Li₃H⁹⁺ as a long rectangle: a lower bound from the local energy, built term by term

An electron moves around these fixed nuclei, with positions (x, y, z) in bohr:
  1: charge 1 at (0.79, 0.395, 0)
  2: charge 3 at (0.79, −0.205, 0)
  3: charge 3 at (−0.41, 0.395, 0)
  4: charge 3 at (−0.41, −0.205, 0)
E is the ground-state energy. In atomic units, without the constant repulsion between the nuclei, H = −∇²/2 + V, where V is the sum over the nuclei of −(charge)/(distance from the nucleus). Write Δ for ∇².
A variational calculation with many Gaussians gives E ≈ −13.709 (computed). The task is to prove a lower bound without a basis set.

Terms that are alike share a coefficient, and are written as sums:
  Σ_A is over nucleus 1
  Σ_B is over nucleus 2
  Σ_C is over nucleus 3
  Σ_D is over nucleus 4
  Σ_K is over the pair (1, 2), 0.60 apart
  Σ_L is over the pair (3, 4), 0.60 apart
  Σ_M is over the pair (1, 3), 1.2 apart
  Σ_N is over the pair (2, 4), 1.2 apart
  Σ_O is over the pair (1, 4), 1.3 apart
  Σ_P is over the pair (2, 3), 1.3 apart
Inside a sum, a is the electron's distance from the first nucleus and b from the second. So |∇a| = 1 and Δa = 2/a, and c = ∇a·∇b is the cosine of the angle between the directions to the two nuclei. Also r² = x² + y² + z².

The local energy of φ = exp(−S) is
  W = Hφ/φ = V + ΔS/2 − |∇S|²/2.
For any state ψ, integration by parts gives ⟨ψ|H − W|ψ⟩ = ∫|∇ψ − ψ∇φ/φ|²/2 ≥ 0, so E ≥ inf W (Barta's inequality). Here S must be finite inside the region. It may have cusps, but no kink across a surface, which would add a delta function to W. W is concave in the coefficients of S, so optimizing them is a convex problem with one constraint for each configuration, and only a few constraints are active. Adding a multiple of f to S changes W at the rate Δf/2 − ∇S·∇f. It can raise the best bound by at most its coefficient times the sum of these rates, weighted by the active constraints' Lagrange multipliers. Limits are for ε → 0⁺. Where W diverges, the constraint is that its leading coefficient is not negative, and the rates are those of that coefficient. The rates use the printed coefficients. Multipliers and optimized values are only computed. The multipliers add up to 1, apart from those where W diverges, and negligible ones are left out. “Proved” means that W ≥ the bound was verified for all configurations by interval arithmetic on boxes, with 1/r as a coordinate far away, and with each pole bounded through its coefficient. Proved bounds are rounded down, and the gaps and their percentages come from the bounds and E as printed.

Start with S = α Σ_A(a) + β Σ_B(a) + γ Σ_C(a) + δ Σ_D(a), a product of orbitals on all the nuclei. W's poles at the nuclei must not be negative, so α ≥ 1, β ≥ 3, γ ≥ 3 and δ ≥ 3. But far away all the ∇a are parallel, so |∇S|² tends to at least 100, and the best bound is only −50. S needs each cusp only near its own nucleus.

Each new term comes from a scan of simple ones, with additive constants sized from the variational calculation. Every candidate in turn is added, with all the coefficients roughly optimized, and one is picked by how close its bound comes to the computed E, with a penalty for a long formula. The other candidates shown are sampled afterwards, favouring those that gain, but leaving out any that beat it or nearly tie. Pairs of the candidates shown are tried too, though some may be skipped. A pair is kept only if it looks clearly better than those tried that include the term picked and have no tiny coefficient. The search also tries dropping a term that it added earlier. These tries are reported only when they are adopted.

Round 1. About 430 candidates are tried for a term ηf, including these:
  f = ln(0.1 Σ_A(exp(−2.5a)) + Σ_B(exp(−2.5a)) + Σ_C(exp(−2.5a)) + Σ_D(exp(−2.5a))).
  f = Σ_A(√(0.2 + a²)), Δf = Σ_A(3/√(0.2 + a²) − a²/((0.2 + a²)√(0.2 + a²))).
  f = Σ_A(1/(0.05 + a²)), Δf = Σ_A(8a²/(0.05 + a²)³ − 6/(0.05 + a²)²).
  f = Σ_N(ln(0.5 + ab)), Δf = Σ_N(2a/(b(0.5 + ab)) + 2b/(a(0.5 + ab)) + 2c/(0.5 + ab) − a²/(0.5 + ab)² − b²/(0.5 + ab)² − 2abc/(0.5 + ab)²).
  f = Σ_K(ln(0.2 + (a − b)²)), Δf = Σ_K(4(a − b)/(a(0.2 + (a − b)²)) − 4(a − b)/(b(0.2 + (a − b)²)) + 4(1 − c)/(0.2 + (a − b)²) + 8(a − b)²(c − 1)/(0.2 + (a − b)²)²).
  f = Σ_P((a − b)²/(a + b)²), Δf = Σ_P(4(a − b)/(a(a + b)²) − 4(a − b)/(b(a + b)²) + 4(1 − c)/(a + b)² − 4(a − b)²/(a(a + b)³) − 4(a − b)²/(b(a + b)³) + 12(1 + c)(a − b)²/(a + b)⁴).
  f = Σ_L(a/(a + b)), Δf = Σ_L(2/(a(a + b)) − 2(2 + c)/(a + b)² − 2a/(b(a + b)²) + 4a(1 + c)/(a + b)³).
With all the coefficients optimized again:
  f | best η | bound
  ln(0.1 Σ_A(exp(−2.5a)) + Σ_B(exp(−2.5a)) + Σ_C(exp(−2.5a)) + Σ_D(exp(−2.5a))) | −1.4 | −14.2
  Σ_A(√(0.2 + a²)) | −2.4 | −40.4
  Σ_A(1/(0.05 + a²)) | no gain (meaning under about 1% of what is left to gain)
  Σ_N(ln(0.5 + ab)) | 1.9 | −26.8
  Σ_K(ln(0.2 + (a − b)²)) | −0.54 | −39.6
  Σ_P((a − b)²/(a + b)²) | −2.7 | −22.2
  Σ_L(a/(a + b)) | no gain
Keep ln(0.1 Σ_A(exp(−2.5a)) + Σ_B(exp(−2.5a)) + Σ_C(exp(−2.5a)) + Σ_D(exp(−2.5a))), so that S = α Σ_A(a) + β Σ_B(a) + γ Σ_C(a) + δ Σ_D(a) + η ln(0.1 Σ_A(exp(−2.5a)) + Σ_B(exp(−2.5a)) + Σ_C(exp(−2.5a)) + Σ_D(exp(−2.5a))).
With η = −1.36, δ = 0.5, γ = 0.38, β = 0.02 and α = 0.17, E ≥ −14.23 is proved, which leaves a gap of 0.52 to the computed E.
At the optimum, the active constraints are:
  (1) (−0.23, 0.03, 0.29), 0.41 from nucleus 4: multiplier 0.68
  (2) (−0.52, −0.35, 0), 0.18 from nucleus 4: multiplier 0.19
  (3) (−0.51, 0.48, 0), 0.13 from nucleus 3: multiplier 0.13
  (4) (0.79 + ε, 0.395, 0), on nucleus 1: εW → α − 0.613η − 1 (to three digits), multiplier 0.12

Round 2. About 420 candidates are tried for a term ζf, including these:
  f = x/√(0.5 + r²), Δf = 3r²x/((0.5 + r²)²√(0.5 + r²)) − 5x/((0.5 + r²)√(0.5 + r²)).
  f = Σ_B(ln(0.2 + a²)), Δf = Σ_B(6/(0.2 + a²) − 4a²/(0.2 + a²)²).
  f = y²/√(0.05 + r²), Δf = −7y²/((0.05 + r²)√(0.05 + r²)) + 3r²y²/((0.05 + r²)²√(0.05 + r²)) + 2/√(0.05 + r²).
  f = Σ_L(ln(0.5 + ab)), Δf = Σ_L(2a/(b(0.5 + ab)) + 2b/(a(0.5 + ab)) + 2c/(0.5 + ab) − a²/(0.5 + ab)² − b²/(0.5 + ab)² − 2abc/(0.5 + ab)²).
  f = Σ_L(ln(a + b)), Δf = Σ_L(2/(a(a + b)) + 2/(b(a + b)) − 2(1 + c)/(a + b)²).
  f = ln(0.5 + r²), Δf = 6/(0.5 + r²) − 4r²/(0.5 + r²)².
  f = ln(Σ_A(exp(−1.5a)) + Σ_B(exp(−1.5a)) + Σ_C(exp(−1.5a)) + 0.03 Σ_D(exp(−1.5a))).
With all the coefficients optimized again:
  f | rates at (1), (2), (3), (4) | weighted sum | best ζ | bound
  x/√(0.5 + r²) | −0.61, 2.1, 2.2, 0 | 0.27 | 0.59 | −14.13
  Σ_B(ln(0.2 + a²)) | 1.4, −3.1, −4.4, 0 | −0.21 | −0.10 | −14.19
  y²/√(0.05 + r²) | 2.3, −2.1, −2.3, 0 | 0.87 | 0.043 | −14.19
  Σ_L(ln(0.5 + ab)) | −0.20, 1.0, 4.0, 0 | 0.57 | 0.12 | −14.16
  Σ_L(ln(a + b)) | −1.3, −3.6, −0.89, 0 | −1.7 | −0.11 | −14.06
  ln(0.5 + r²) | 2.4, −3.2, −3.9, 0 | 0.52 | 0.17 | −14.17
  ln(Σ_A(exp(−1.5a)) + Σ_B(exp(−1.5a)) + Σ_C(exp(−1.5a)) + 0.03 Σ_D(exp(−1.5a))) | −0.15, 3.9, −2.9, −0.95 | 0.15 | 0.084 | −14.20
Keep Σ_L(ln(a + b)), so that S = α Σ_A(a) + β Σ_B(a) + γ Σ_C(a) + δ Σ_D(a) + η ln(0.1 Σ_A(exp(−2.5a)) + Σ_B(exp(−2.5a)) + Σ_C(exp(−2.5a)) + Σ_D(exp(−2.5a))) + ζ Σ_L(ln(a + b)).
With ζ = −0.1, η = −1.36, δ = 0.58, γ = 0.48, β = 0.03 and α = 0.171, E ≥ −14.07 is proved, which leaves a gap of 0.36.
At the optimum, the active constraints are:
  (1) (−0.25, 0.02, 0.35), 0.45 from nucleus 4: multiplier 0.58
  (2) (−0.5, −0.46, 0), 0.27 from nucleus 4: multiplier 0.27
  (3) (−0.42, 0.1, 0), 0.30 from nucleus 3: multiplier 0.13
  (4) (0.84, 0.39, 0), 0.050 from nucleus 1: multiplier 0.02
  (5) (ε − 0.41, 0.395, 0), on nucleus 3: εW → γ − 1.98η + 1.67ζ − 3 (to three digits), multiplier 0.64

Round 3. About 420 candidates are tried for a term κf, including these:
  f = ln(Σ_A(exp(−3a)) + Σ_B(exp(−3a)) + Σ_C(exp(−3a)) + 30 Σ_D(exp(−3a))).
  f = ln(Σ_A(exp(−4a)) + Σ_B(exp(−4a)) + 30 Σ_C(exp(−4a)) + Σ_D(exp(−4a))).
  f = x²/√(0.5 + r²), Δf = −7x²/((0.5 + r²)√(0.5 + r²)) + 3r²x²/((0.5 + r²)²√(0.5 + r²)) + 2/√(0.5 + r²).
  f = ln(Σ_A(exp(−3a)) + Σ_B(exp(−3a)) + Σ_C(exp(−3a)) + 0.03 Σ_D(exp(−3a))).
  f = Σ_L(a/(a + b)).
  f = Σ_A(ln(0.1 + a)), Δf = Σ_A(2/(a(0.1 + a)) − 1/(0.1 + a)²).
With all the coefficients optimized again:
  f | rates at (1), (2), (3), (4), (5) | weighted sum | best κ | bound
  ln(Σ_A(exp(−3a)) + Σ_B(exp(−3a)) + Σ_C(exp(−3a)) + 30 Σ_D(exp(−3a))) | 1.3, 1.9, −9.0, −26, −0.50 | −0.74 | −0.15 | −13.98
  ln(Σ_A(exp(−4a)) + Σ_B(exp(−4a)) + 30 Σ_C(exp(−4a)) + Σ_D(exp(−4a))) | 2.2, 9.7, −13, −48, −4.0 | −1.3 | −0.060 | −14.00
  x²/√(0.5 + r²) | 1.4, −0.56, −0.18, −2.7, 0 | 0.58 | 0.019 | −14.05
  ln(Σ_A(exp(−3a)) + Σ_B(exp(−3a)) + Σ_C(exp(−3a)) + 0.03 Σ_D(exp(−3a))) | 2.31, 8.40, −8.15, −41.2, −2.86 | −0.11 | no gain
  Σ_L(a/(a + b)) | 0.13, 0.58, 0.28, 0.093, 1.7 | 1.4 | 0.039 | −14.04
  Σ_A(ln(0.1 + a)) | 0.19, −1.9, −0.022, 94, 0 | 1.5 | 0.022 | −14.04
Keep ln(Σ_A(exp(−3a)) + Σ_B(exp(−3a)) + Σ_C(exp(−3a)) + 30 Σ_D(exp(−3a))), so that S = α Σ_A(a) + β Σ_B(a) + γ Σ_C(a) + δ Σ_D(a) + η ln(0.1 Σ_A(exp(−2.5a)) + Σ_B(exp(−2.5a)) + Σ_C(exp(−2.5a)) + Σ_D(exp(−2.5a))) + ζ Σ_L(ln(a + b)) + κ ln(Σ_A(exp(−3a)) + Σ_B(exp(−3a)) + Σ_C(exp(−3a)) + 30 Σ_D(exp(−3a))).
With κ = −0.15, ζ = −0.13, η = −1.28, δ = 0.27, γ = 0.612, β = 0.15 and α = 0.03, E ≥ −14 is proved, which leaves a gap of 0.29.
At the optimum, the active constraints are:
  (1) (−0.14, 0.2, 0.39), 0.51 from nucleus 3: multiplier 0.59
  (2) (−0.51, −0.39, 0), 0.21 from nucleus 4: multiplier 0.21
  (3) (−0.4, 0.09, 0), 0.30 from nucleus 4: multiplier 0.14
  (4) (−0.53, 0.51, 0), 0.17 from nucleus 3: multiplier 0.04
  (5) (−0.45, 0.38, 0), 0.043 from nucleus 3: multiplier 0.02
  (6) (ε − 0.41, −0.205, 0), on nucleus 4: εW → δ − 1.96η + 1.67ζ − 2.98κ − 3 (to three digits), multiplier 0.19

Round 4. About 420 candidates are tried for a term νf, including these:
  f = Σ_B(1/(0.5 + a²)), Δf = Σ_B(8a²/(0.5 + a²)³ − 6/(0.5 + a²)²).
  f = ln(30 Σ_A(exp(−2.5a)) + Σ_B(exp(−2.5a)) + Σ_C(exp(−2.5a)) + Σ_D(exp(−2.5a))).
  f = Σ_C(√(0.2 + a²)), Δf = Σ_C(3/√(0.2 + a²) − a²/((0.2 + a²)√(0.2 + a²))).
  f = Σ_M(a/(0.5 + b)), Δf = Σ_M(2/(a(0.5 + b)) − 2a/(b(0.5 + b)²) − 2c/(0.5 + b)² + 2a/(0.5 + b)³).
  f = Σ_O((a − b)³), Δf = Σ_O(−6a²/b + 30a + 6b²/a − 30b − 12ac + 12bc).
  f = ln(Σ_A(exp(−4a)) + 5 Σ_B(exp(−4a)) + Σ_C(exp(−4a)) + Σ_D(exp(−4a))).
  f = Σ_M((a − b)⁴), Δf = Σ_M(8(a − b)³/a − 8(a − b)³/b + 24(1 − c)(a − b)²).
With all the coefficients optimized again:
  f | rates at (1), (2), (3), (4), (5), (6) | weighted sum | best ν | bound
  Σ_B(1/(0.5 + a²)) | 0.0067, 1.3, 0.15, 1.6, 1.4, 0 | 0.39 | 0.090 | −13.953
  ln(30 Σ_A(exp(−2.5a)) + Σ_B(exp(−2.5a)) + Σ_C(exp(−2.5a)) + Σ_D(exp(−2.5a))) | −0.94, 4.0, −2.3, 2.6, −15, −1.1 | −0.44 | −0.036 | −13.972
  Σ_C(√(0.2 + a²)) | −0.27, −2.3, 2.6, 1.6, 3.1, 0 | −0.15 | no gain
  Σ_M(a/(0.5 + b)) | 3.1, 0.55, −3.7, −6.0, −86, 0 | −0.53 | −0.0086 | −13.975
  Σ_O((a − b)³) | 4.2, −17, 0.49, 2.9, −0.94, −5.4 | −2.0 | −0.0053 | −13.974
  ln(Σ_A(exp(−4a)) + 5 Σ_B(exp(−4a)) + Σ_C(exp(−4a)) + Σ_D(exp(−4a))) | 6.5, 0.026, −4.6, −4.9, −70, −3.5 | 0.94 | 0.066 | −13.948
  Σ_M((a − b)⁴) | 4.6, 2.1, −0.80, −21, −160, 0 | −1.0 | no gain
Keep ln(Σ_A(exp(−4a)) + 5 Σ_B(exp(−4a)) + Σ_C(exp(−4a)) + Σ_D(exp(−4a))), so that S = α Σ_A(a) + β Σ_B(a) + γ Σ_C(a) + δ Σ_D(a) + η ln(0.1 Σ_A(exp(−2.5a)) + Σ_B(exp(−2.5a)) + Σ_C(exp(−2.5a)) + Σ_D(exp(−2.5a))) + ζ Σ_L(ln(a + b)) + κ ln(Σ_A(exp(−3a)) + Σ_B(exp(−3a)) + Σ_C(exp(−3a)) + 30 Σ_D(exp(−3a))) + ν ln(Σ_A(exp(−4a)) + 5 Σ_B(exp(−4a)) + Σ_C(exp(−4a)) + Σ_D(exp(−4a))).
With ν = 0.06, κ = −0.15, ζ = −0.13, η = −1.42, δ = 0.21, γ = 0.565, β = 0.14 and α = 0.033, E ≥ −13.96 is proved, which leaves a gap of 0.25.
At the optimum, the active constraints are:
  (1) (−0.107, 0.172, 0.385), 0.54 from nucleus 3: multiplier 0.58
  (2) (−0.54, −0.36, 0), 0.20 from nucleus 4: multiplier 0.25
  (3) (−0.46, 0.28, 0), 0.13 from nucleus 3: multiplier 0.17
  (4) (0.79 + ε, 0.395, 0), on nucleus 1: εW → α − 0.613η − 1.74κ − 2.73ν − 1 (to three digits), multiplier 0.11

Round 5. About 410 candidates are tried for a term τf, including these:
  f = Σ_M(a/(1 + b)), Δf = Σ_M(2/(a(1 + b)) − 2a/(b(1 + b)²) − 2c/(1 + b)² + 2a/(1 + b)³).
  f = Σ_N(1/(a + b)), Δf = Σ_N(−2/(a(a + b)²) − 2/(b(a + b)²) + 4(1 + c)/(a + b)³).
  f = Σ_M(a/(0.5 + b)).
One more from the sample is left out, because its weighted sum of rates is unreliable.
With all the coefficients optimized again:
  f | rates at (1), (2), (3), (4) | weighted sum | best τ | bound
  Σ_M(a/(1 + b)) | 1.6, −0.50, −6.6, 0.45 | −0.27 | −0.093 | −13.933
  Σ_N(1/(a + b)) | 0.48, 1.5, −0.31, 0 | 0.60 | 0.083 | −13.908
  Σ_M(a/(0.5 + b)) | 3.1, 0.23, −18, 0.59 | −1.1 | −0.030 | −13.929
Keep Σ_N(1/(a + b)), so that S = α Σ_A(a) + β Σ_B(a) + γ Σ_C(a) + δ Σ_D(a) + η ln(0.1 Σ_A(exp(−2.5a)) + Σ_B(exp(−2.5a)) + Σ_C(exp(−2.5a)) + Σ_D(exp(−2.5a))) + ζ Σ_L(ln(a + b)) + κ ln(Σ_A(exp(−3a)) + Σ_B(exp(−3a)) + Σ_C(exp(−3a)) + 30 Σ_D(exp(−3a))) + ν ln(Σ_A(exp(−4a)) + 5 Σ_B(exp(−4a)) + Σ_C(exp(−4a)) + Σ_D(exp(−4a))) + τ Σ_N(1/(a + b)).
With τ = 0.08, ν = 0.09, κ = −0.14, ζ = −0.13, η = −1.5, δ = 0.24, γ = 0.527, β = 0.1 and α = 0.091, E ≥ −13.916 is proved, which leaves a gap of 0.21.
At the optimum, the active constraints with the largest multipliers, apart from those where W diverges, are:
  (1) (−0.51, −0.47, 0), 0.28 from nucleus 4: multiplier 0.23
  (2) (−0.08, 0.03, 0), 0.41 from nucleus 4: multiplier 0.22
  (3) (−0.62, 0.49, 0), 0.23 from nucleus 3: multiplier 0.18
  (4) (−0.1, 0.08, 0.37), 0.56 from nucleus 4: multiplier 0.16

Round 6. About 410 candidates are tried for a term ξf, including these:
  f = Σ_P((a − b)²), Δf = Σ_P(12 − 4a/b − 4b/a − 4c).
  f = Σ_K(a/(a + b)), Δf = Σ_K(2/(a(a + b)) − 2(2 + c)/(a + b)² − 2a/(b(a + b)²) + 4a(1 + c)/(a + b)³).
  f = Σ_O(a/(a + b)), Δf = Σ_O(2/(a(a + b)) − 2(2 + c)/(a + b)² − 2a/(b(a + b)²) + 4a(1 + c)/(a + b)³).
  f = Σ_L(1/(a + b)), Δf = Σ_L(−2/(a(a + b)²) − 2/(b(a + b)²) + 4(1 + c)/(a + b)³).
  f = Σ_P(ln(0.5 + (a − b)²)), Δf = Σ_P(4(a − b)/(a(0.5 + (a − b)²)) − 4(a − b)/(b(0.5 + (a − b)²)) + 4(1 − c)/(0.5 + (a − b)²) + 8(a − b)²(c − 1)/(0.5 + (a − b)²)²).
With all the coefficients optimized again:
  f | best ξ | bound
  Σ_P((a − b)²) | no gain
  Σ_K(a/(a + b)) | 0.17 | −13.905
  Σ_O(a/(a + b)) | 0.047 | −13.905
  Σ_L(1/(a + b)) | −0.022 | −13.900
  Σ_P(ln(0.5 + (a − b)²)) | 0.044 | −13.864
Keep Σ_P(ln(0.5 + (a − b)²)), so that S = α Σ_A(a) + β Σ_B(a) + γ Σ_C(a) + δ Σ_D(a) + η ln(0.1 Σ_A(exp(−2.5a)) + Σ_B(exp(−2.5a)) + Σ_C(exp(−2.5a)) + Σ_D(exp(−2.5a))) + ζ Σ_L(ln(a + b)) + κ ln(Σ_A(exp(−3a)) + Σ_B(exp(−3a)) + Σ_C(exp(−3a)) + 30 Σ_D(exp(−3a))) + ν ln(Σ_A(exp(−4a)) + 5 Σ_B(exp(−4a)) + Σ_C(exp(−4a)) + Σ_D(exp(−4a))) + τ Σ_N(1/(a + b)) + ξ Σ_P(ln(0.5 + (a − b)²)).
With ξ = 0.044, τ = 0.1, ν = 0.11, κ = −0.15, ζ = −0.124, η = −1.54, δ = 0.202, γ = 0.572, β = 0.032 and α = 0.096, E ≥ −13.869 is proved, which leaves a gap of 0.16.

In all, S = 0.096 Σ_A(a) + 0.032 Σ_B(a) + 0.572 Σ_C(a) + 0.202 Σ_D(a) − 1.54 ln(0.1 Σ_A(exp(−2.5a)) + Σ_B(exp(−2.5a)) + Σ_C(exp(−2.5a)) + Σ_D(exp(−2.5a))) − 0.124 Σ_L(ln(a + b)) − 0.15 ln(Σ_A(exp(−3a)) + Σ_B(exp(−3a)) + Σ_C(exp(−3a)) + 30 Σ_D(exp(−3a))) + 0.11 ln(Σ_A(exp(−4a)) + 5 Σ_B(exp(−4a)) + Σ_C(exp(−4a)) + Σ_D(exp(−4a))) + 0.1 Σ_N(1/(a + b)) + 0.044 Σ_P(ln(0.5 + (a − b)²))
gives E ≥ −13.869. The gap is 1.2% of the binding energy, −E.